The Ising ferromagnet in a field on the cubic net of linked octahedra, from its Lee–Yang zeros

The infinite cubic net of linked octahedra has sites A to F in each cell (r₁,r₂,r₃). The bonds are A–B, A–C, A–D, A–E, A–F(0,0,−1), B–C, B–D, B–E(0,−1,0), B–F, C–D(−1,0,0), C–E, C–F, D–E, D–F, E–F and their translates, where a bare letter means cell 0. Relative to all spins up, each bond of unlike spins has weight u = e^(−2βJ) = 1/2, and each down spin z = e^(−2βh) = 1/2. Bound p = lim (ln Z)/N per site.

Bounds are rounded outwards (lower ones down, upper ones up), and the table's gaps come from the printed numbers.

By Lee and Yang all zeros lie at z = e^(iθ), so p is the mean of g(x) = ½ ln(1/4 + (1/2)x) over x = 2 − 2cos θ in [0, 4], and g's derivatives alternate in sign. The cluster expansion p = Σ bₖzᵏ gives cₖ = ⟨cos kθ⟩ = −k bₖ, and then ⟨x⟩ = 2 − 2c₁, ⟨x²⟩ = 6 − 8c₁ + 2c₂, and so on.

A cell has six sites of coordination 5, 15 bonds, eight triangles and 15 four-rings. Expanding the density of down spins on Weitz's tree of self-avoiding walks gives:
b₁ = u⁵, so c₁ = −1/32
b₂ = (5/2)u⁸ − 3u¹⁰, so c₂ = −7/512
b₃ = (4/3)u⁹ + 6u¹¹ − 21u¹³ + 14u¹⁵, so c₃ ≈ −0.01019
b₄ = 2u¹⁰ + (9/2)u¹² + 4u¹⁴ − (401/4)u¹⁶ + 168u¹⁸ − (157/2)u²⁰, so c₄ ≈ −0.009329
b₅ = u⁹ + 8u¹³ + 2u¹⁵ − 51u¹⁷ − 334u¹⁹ + 1245u²¹ − 1360u²³ + (2446/5)u²⁵, so c₅ ≈ −0.01205
b₆ = (1/6)u⁶ + 5u¹² − 11u¹⁴ + 52u¹⁶ − 109u¹⁸ − 331u²⁰ − (871/2)u²² + (13455/2)u²⁴ − 13812u²⁶ + 11182u²⁸ − (9805/3)u³⁰, so c₆ ≈ −0.02007
The next cₖ are about −0.00946, −0.00616, −0.00568.

For k = 0, 1, …, the moments mₖ = ⟨xᵏ⟩ begin 1, 33/16, 1593/256, 170343/8192, then about 72.8788, 262.599. The means of (4 − x)xᵏ begin 31/16, 519/256, 33561/8192, 2699163/262144, then about 28.9166. These means, and the rules and series below, use the unrounded cₖ.

A Gauss, Radau or Lobatto rule replaces the spectrum by a few weighted nodes with the same moments up to order K, fixing none, one or both ends of x's range as nodes. The others are the roots of a polynomial that is orthogonal under the weight which vanishes at those ends. The rule integrates a Hermite interpolant of g, whose remainder has one sign, so rules with a node at 0 give lower bounds and the others upper bounds.
K = 1: Lobatto gives (31/64) g(0) + (33/64) g(4) ≈ −0.336 + 0.209, so p ≥ −0.127.
   Gauss gives g(33/16), so p ≤ 0.124.
K = 2: Radau gives (56/177) g(0) + (121/177) g(531/176) ≈ −0.2193 + 0.1929, so p ≥ −0.027.
   Radau gives (961/1465) g(519/496) + (504/1465) g(4) ≈ −0.0844 + 0.1395, so p ≤ 0.056.
K = 3: Lobatto gives 0.233562 g(0) + 0.506891 g(2.02077) + 0.259547 g(4) ≈ −0.161893 + 0.058652 + 0.105237, so p ≥ 0.001.
   Gauss, from the roots of 4096x² − 16560x + 8667, gives 0.4854 g(0.6178) + 0.5146 g(3.425) ≈ −0.1412 + 0.1735, so p ≤ 0.033.
K = 4: Radau, from the roots of 287616x² − 1444340x + 1457937, gives 0.18432 g(0) + 0.4014 g(1.399) + 0.4143 g(3.622) ≈ −0.1278 − 0.0104 + 0.1498, so p ≥ 0.011.
   Radau, from the roots of 7134848x² − 21705660x + 7625691, gives 0.3842 g(0.4053) + 0.4083 g(2.637) + 0.2075 g(4) ≈ −0.152 + 0.092 + 0.084, so p ≤ 0.024.

Gaps are relative to the last row's midpoint, p ≈ 0.0180.
K | p ≥ | p ≤ | gap/p
5 | 0.0154 | 0.0205 | 28%
6 | 0.0169 | 0.0191 | 12%
7 | 0.01756 | 0.01851 | 5.3%
8 | 0.01783 | 0.01826 | 2.4%
9 | 0.01795 | 0.01814 | 1.1%
These rules and 9 exact moments took 1 s. Up to K = 2 the lower rules don't beat the trivial p ≥ 0. The cluster expansion begins 1/64 + 7/4096 + 167/393216 + 4891/33554432 ≈ 0.01790. Over a range of z, until the bounds grow wide, K = 8 gives:
z | p ≥ | p ≤
1/10 | 0.003197 | 0.003198
1/4 | 0.008304 | 0.008306
1/2 | 0.01783 | 0.01826

The magnetization is M = ⟨(3/4)/(1/4 + (1/2)x)⟩. That function's derivatives have the opposite signs, so the K = 9 rules swap sides and give 0.9547 ≤ M ≤ 0.9585. Using only |cₖ| ≤ 1 beyond order 9 would leave a gap of 0.00036 in p, 1.9 times the one in the row K = 9.